Two spin-½ fermions in a row of four wells, in one dimension

Two spin-½ fermions (ħ = m = 1) move in the continuum on the whole line, in the potential v(x) = −2.5 exp(−(x + 3)²) − 2 exp(−(x + 1)²) − 2.5 exp(−(x − 1)²) − 2 exp(−(x − 3)²). They have the Rydberg-dressed repulsion w(r) = 0.5/[1 + (r/2)⁶]. E is the lowest singlet, and E′ the lowest triplet.

Bounds, including those on v and orbital energies, are rounded outwards (lower ones down, upper ones up). Gaps come from the printed numbers.

Cutting the line at ±8 with Neumann conditions can only lower E, and v ≥ −0.001 outside. With one or two particles out there, their repulsion dropped and the rest bounded as below, the energy is at least −1.973 − 0.001 = −1.974 or −2 × 0.001 = −0.002. So a lower bound for |x| < 8 holds on the whole line, up to −1.974.

Inside the cuts, orbitals 1 to 4 have energies of at least −1.973, −1.799, −1.389, −1.058. Dropping w gives E ≥ −2 × 1.973 = −3.946.

A preliminary trial state gives E ≤ −3.73. Bazley's inequality w ≥ P[P(w + c)⁻¹P]⁻¹P − c holds for any projection P and shift c > 0. If P keeps the orbital products with energy under the cutoff −3.73 + c, all others stay at or above −3.73, and a finite matrix gives the bound. For the orbitals (1,1) alone, ⟨w⟩ ≈ 0.342 would become 1/3.356 − 0.1 ≈ 0.198 at c = 0.1. The cutoff −3.63 keeps (1,1) and (1,2), where 1/(w + 0.1) ≈ [[3.356, −1.446], [−1.446, 4.257]]. From unrounded entries and orbital energies, H becomes [[−3.695, 0.119], [0.119, −3.596]], which gives −3.775. The best trial state's main configurations in the first eight orbitals have these uncertified weights.
orbitals | energy | in that matrix's lowest state | in the best trial state
(1,1) | −2 × 1.973 = −3.946 | 0.6939 | 0.5792
(1,2) | −1.973 − 1.799 = −3.772 | 0.3061 | 0.2667
(2,2) | −2 × 1.799 = −3.598 | left out | 0.1237
(1,3) | −1.973 − 1.389 = −3.362 | left out | 0.0274
(2,3) | −1.799 − 1.389 = −3.188 | left out | 0.0012
(3,3) | −2 × 1.389 = −2.778 | left out | 0.0007
(1,4) | −1.973 − 1.058 = −3.031 | left out | 0.0005
all others | – | under 0.0005 | 0.0006

Rayleigh–Ritz with walls at ±8 gives upper bounds, and gaps are relative to w's effect, 0.207.
c | cutoff | Neumann states | lower | upper | gap | time
0.1 | −3.63 | 2 | −3.78 | −3.66 | 58% | 30 ms
0.7 | −3.03 | 5 | −3.7409 | −3.7374 | 1.7% | 30 ms
2 | −1.73 | 18 | −3.73972 | −3.73915 | 0.28% | 40 ms
5 | 1.27 | 76 | −3.739491 | −3.739442 | 0.024% | 50 ms
10 | 6.27 | 185 | −3.7394820 | −3.7394778 | 0.0020% | 80 ms
Neumann cuts at ±4 give −3.867 inside and −2.917 outside, and walls there give −3.652. Neumann cuts at ±6 give −3.740 inside and −1.974 outside, and walls there give −3.739. Altogether −3.7394820 ≤ E ≤ −3.7394778.

The same method encloses the other state.
state | bound without w (inside the cuts) | main orbitals and weight | lower | upper | minus E
lowest triplet | −3.772 | (1,2), 98% | −3.7096444 | −3.7096411 | [0.0298334, 0.0298409]

Other repulsions give:
w | E | E′ − E
0.05/[1 + (r/2)⁶] | [−3.91139, −3.91138] | [0.14807, 0.14809]
0.125/[1 + (r/2)⁶] | [−3.86694, −3.86693] | [0.11416, 0.11418]
0.25/[1 + (r/2)⁶] | [−3.80847, −3.80845] | [0.07165, 0.07168]
0.75/[1 + (r/2)⁶] | [−3.70165, −3.70164] | [0.01438, 0.01440]